A stack of three layers of electrons

Fermions with the Coulomb interaction fill parallel planes, each with density 1/(πr_s²) and a neutralizing background in that plane, with no tunnelling. In Hartree units, we bound the ground-state energy per particle, ε, for d = 1.5, 5 and 10.

Layer | Height z | Charge | r_s | Flavours | Principal masses
1 | 0 | −1 | 8 | 1 | 1
2 | d | −1 | 5 | 1 | 1, 4
3 | 2d | −1 | 5 | 2 | 5, 45

Bounds on ε are rounded outwards (lower ones down, upper ones up). Gaps and the trial's gain come from the printed numbers.

A layer with ν flavours has kinetic energy at least t = 1/(ν m r_s²), and its Fermi sea has the exchange energy −8/(3π√ν r_s), with m the masses' geometric mean and exchange reduced by the ellipse. From above, each layer is independently a sea, a polarized sea or a crystal (a polarized determinant of Gaussians on a triangular lattice). Let x be its share of the particles.

Layer | Share x | t | Exchange | Best state | Kinetic | Potential
1 | 25/153 | 0.0156 | −0.106 | crystal | 0.0224 | −0.1179
2 | 64/153 | 0.0200 | −0.165 | crystal | 0.0359 | −0.1887
3 | 64/153 | 0.00133 | −0.112 | crystal | 0.0146 | −0.2082
So Σxt = 0.0115 and ε ≤ −0.160.

From below (Onsager, Lieb–Narnhofer), smear each charge of layer i, and its background, over a ball of radius Rᵢ, and let zᵢⱼ be the layers' distances. By Newton's theorem that can only lower repulsion. The smeared energy is positive, once the self-energies 3x/(5R) are added. A sheet's potential is −2πn|z|, so unsmearing the backgrounds costs xᵢ⟨|zᵢⱼ + h − h′| − zᵢⱼ⟩/r_s,j² for each ordered pair of layers, h and h′ being heights in their balls. Within a layer that's 18xR/(35r_s²). For hollow shells 3/5 and 18/35 become 1/2 and 2/3.

d = 1.5 | 1 | 2 | 3
R | 4.1 | 3.7 | 3.8
R/r_s | 0.51 | 0.74 | 0.76
self-energy | 0.0239 | 0.0678 | 0.0660
own background | 0.0054 | 0.0318 | 0.0327
The overlap 2–3 (3.7 + 3.8 > 1.5) costs 0.0260, 1–2 (4.1 + 3.7 > 1.5) costs 0.0110 and 1–3 (4.1 + 3.8 > 3) costs 0.0036. So ε ≥ 0.0115 − 0.1577 − 0.0699 − 0.0406, which certifies −0.257.

d = 5 | 1 | 2 | 3
R | 6.2 | 4.6 | 4.9
R/r_s | 0.78 | 0.92 | 0.98
self-energy | 0.0158 | 0.0546 | 0.0512
own background | 0.0081 | 0.0396 | 0.0422
The overlap 2–3 (4.6 + 4.9 > 5) costs 0.0032 and 1–2 (6.2 + 4.6 > 5) costs 0.0026. The remaining overlap 1–3 costs less than 0.0001. So ε ≥ 0.0115 − 0.1216 − 0.0899 − 0.0059, which certifies −0.206.

d = 10 | 1 | 2 | 3
R | 8.2 | 5.4 | 5.4
R/r_s | 1.0 | 1.1 | 1.1
self-energy | 0.0120 | 0.0465 | 0.0465
own background | 0.0108 | 0.0465 | 0.0465
The overlap 1–2 (8.2 + 5.4 > 10) costs 0.0001. The remaining overlap 2–3 costs less than 0.0001. So ε ≥ 0.0115 − 0.1050 − 0.1038 − 0.0002, which certifies −0.198.

ε ≥ | d = 1.5 | d = 5 | d = 10
equal shells | −0.270 (R = 3) | −0.216 (R = 3.9) | −0.208 (R = 4.6)
unequal shells | −0.270 | −0.215 | −0.206
unequal balls | −0.257 | −0.206 | −0.198
best gap/0.172, the trial's gain over Σxt | 56% | 27% | 22%